Ground-state bootstrap of two coupled Kerr oscillators and one linear mode with one- and two-photon driving

Bosonic modes a, b and c have, with no cut-off on the number of quanta,
  H = a†²a² + 2a†a + 0.5(a†² + a²) + b†²b² − b†b + 2c†c + 0.5(c† + c) + 0.5(a†b† + ab) + 0.25(b†²c + c†b²).
Bound its lowest eigenvalue E₀ on both sides.

Bounds, including derived ones, are rounded outwards (lower ones down, upper ones up). Widths, growth factors and percentages come from the printed numbers.

Means are taken in a ground state, averaged over (a, b) → (−a, −b) and complex conjugation, so they are real. The equations of motion are
  [a, H] = 2a†a² + a† + 2a + 0.5b†
  [b, H] = 2b†b² + 0.5b†c + 0.5a† − b
  [c, H] = 0.25b² + 2c + 0.5
Stationarity, ⟨[O, H]⟩ = 0, gives
  O = c: 0.25⟨b²⟩ + 2⟨c⟩ + 0.5 = 0
  O = a²: 4⟨a†a³⟩ + 6⟨a²⟩ + 2⟨a†a⟩ + ⟨b†a⟩ + 1 = 0
  O = a†b: −2⟨a†b†a²⟩ + 2⟨b†²ab⟩ + 0.5⟨c†ab⟩ + 0.5⟨a²⟩ − ⟨ab⟩ − 3⟨b†a⟩ − 0.5⟨b²⟩ = 0
  O = ab: 2⟨a†a²b⟩ + 2⟨b†ab²⟩ + 0.5⟨b†ac⟩ + 0.5⟨a†a⟩ + ⟨ab⟩ + ⟨b†a⟩ + 0.5⟨b†b⟩ + 0.5 = 0
  O = b²: 4⟨b†b³⟩ + ⟨b†bc⟩ + ⟨b†a⟩ + 0.5⟨c⟩ = 0
No operator lowers the ground energy, so ⟨O†[H, O]⟩ ≥ 0:
  O = a: −2⟨a†²a²⟩ − ⟨a²⟩ − 2⟨a†a⟩ − 0.5⟨ab⟩ ≥ 0
  O = a†: 2⟨a†²a²⟩ + ⟨a²⟩ + 6⟨a†a⟩ + 0.5⟨ab⟩ + 2 ≥ 0
  O = b: −2⟨b†²b²⟩ − 0.5⟨c†b²⟩ − 0.5⟨ab⟩ + ⟨b†b⟩ ≥ 0
  O = b†: 2⟨b†²b²⟩ + 0.5⟨c†b²⟩ + 0.5⟨ab⟩ + 3⟨b†b⟩ − 1 ≥ 0
  O = a†a: −2⟨a²⟩ − 0.5⟨ab⟩ ≥ 0
  O = a†b: 2⟨a†²b†a²b⟩ − 2⟨a†b†²ab²⟩ − 0.5⟨a†c†ab²⟩ − 0.5⟨a†a²b⟩ + ⟨b†a²b⟩ + 7⟨a†b†ab⟩ + 0.5⟨b†ab²⟩ − 2⟨b†²b²⟩ − 0.5⟨c†b²⟩ − ⟨ab⟩ + 3⟨b†b⟩ ≥ 0

For a short certificate, H equals −1.55 + Σ v†Gv, where the positive pivots of G's Gaussian elimination show that it is a sum of squares:
  v = (b², a², c, b†b, 1), G = [0.134, 0, 0.25, 0, 0.0205; 0, 1, 0, 0, 0.205; 0.25, 0, 2, 0, 0.5; 0, 0, 0, 0.866, −1.002815; 0.0205, 0.205, 0.5, −1.002815, 1.369], pivots ≈ 0.13, 1.0, 1.5, 0.87, 0.024
    v†Gv = a†²a² + b†²b² + 0.25(b†²c + c†b²) + 0.205(a†² + a²) + 0.0205(b†² + b²) − 1.13963b†b + 2c†c + 0.5(c† + c) + 1.369
  v = (b, a, b†, a†), G = [0.00563, −0.0768, −0.0205, −0.0104; −0.0768, 1.953, 0.5104, 0.295; −0.0205, 0.5104, 0.134, 0.0768; −0.0104, 0.295, 0.0768, 0.047], pivots ≈ 0.0056, 0.91, 5.4×10⁻⁴, 0.0019
    v†Gv = 0.295(a†² + a²) + 2a†a + 0.5(a†b† + ab) − 0.0205(b†² + b²) + 0.13963b†b + 0.181
So E₀ ≥ −1.55. With squares only, the optimum has ⟨(b†b − 1)(b†b − 2)⟩ = −0.0034, which no whole number of quanta allows. Imposing the sign of such products, near the mean numbers that diagonalization gives for the Kerr modes and their total, closes 0.50% of its distance from the best upper bound found below.

By themselves, squares O†O with O above weight 2 add nothing, since their leading terms can't cancel. They count in the rows that impose both ⟨O†O⟩ ≥ 0 and ⟨O†[H, O]⟩ ≥ 0, which do not use the products. The weights are 1 for a and b and 2 for c. The table has the least and greatest ⟨H⟩ that the constraints allow, for all O up to a weight, from exactly checked semidefinite duals. The width between them is relative to 0.888, the best upper bound's gain over the best coherent state, whose energy is about −0.501.

constraints | free moments | lower | upper | width | seconds
squares only | 38 | −1.394077 | none | — | 0.06
squares and such products | 38 | −1.394051 | none | — | 0.09
both, weight 2 | 51 | −1.394072 | −0.477 | 1.0 | 0.2
both, weight 3 | 178 | −1.3903 | −1.026 | 0.41 | 4

A trial state with 18 oscillator states a mode gives E₀ ≤ −1.3889. With constraints left out at weight 3, each bound's distance from the opposite end of the best interval, [−1.3903, −1.3889], grows by the factor in brackets:

restriction | lower | upper
O above weight 2 only annihilates | −1.3935 (×3.3) | −0.477 (×2.5)
O above weight 2 has at most one creation operator | −1.3924 (×2.5) | −0.478 (×2.5)
no O above weight 2 mixes modes | −1.3927 (×2.7) | −0.490 (×2.5)
⟨O†[H, O]⟩ ≥ 0 only to weight 2, stationarity kept | −1.3911 (×1.6) | −0.478 (×2.5)
⟨O†O⟩ only to weight 2 | −1.3931 (×3.0) | −0.968 (×1.2)

With ⟨H⟩ at most the trial state's energy, the constraints bound other means, beside uncertified values.

mean of | certified at weight 3 | an optimum with squares only
a†a | [0.0881, 0.0893] | 0.092
b†b | [1.057, 1.079] | 1.07
c†c | [0.06721, 0.06810] | 0.069
a†²a² | [0.03856, 0.03880] | 0.042
a†² + a² | [−0.3744, −0.3732] | −0.39
a†b + b†a | [0.1289, 0.1353] | 0.14
a†b† + ab | [−0.6923, −0.6892] | −0.70
a†b†ab | [0.1479, 0.1493] | 0.16

The best coherent state, rounded to a = −0.1, b = 0.8 and c = −0.3, gives E₀ ≤ −0.496. On the Fock states |0, 1, 0⟩, |0, 1, 1⟩, |1, 2, 0⟩, |1, 2, 1⟩, |2, 1, 0⟩,
  H = [−1, 0.5, 0.5√2, 0, 0.5√2; 0.5, 1, 0, 0.5√2, 0; 0.5√2, 0, 2, 0.5, 0; 0, 0.5√2, 0.5, 4, 0; 0.5√2, 0, 0, 0, 5],
and the vector (1, −0.23, −0.22, 0.05, −0.11) gives E₀ ≤ −1.347. The ratio ⟨a†²a²⟩/⟨a†a⟩² is in [4.83, 5.00], so the quanta are bunched. The variance of a + a† is in [0.8018, 0.8054], below the vacuum's 1. The covariance of a†a and b†b is positive, in [0.0515, 0.0562].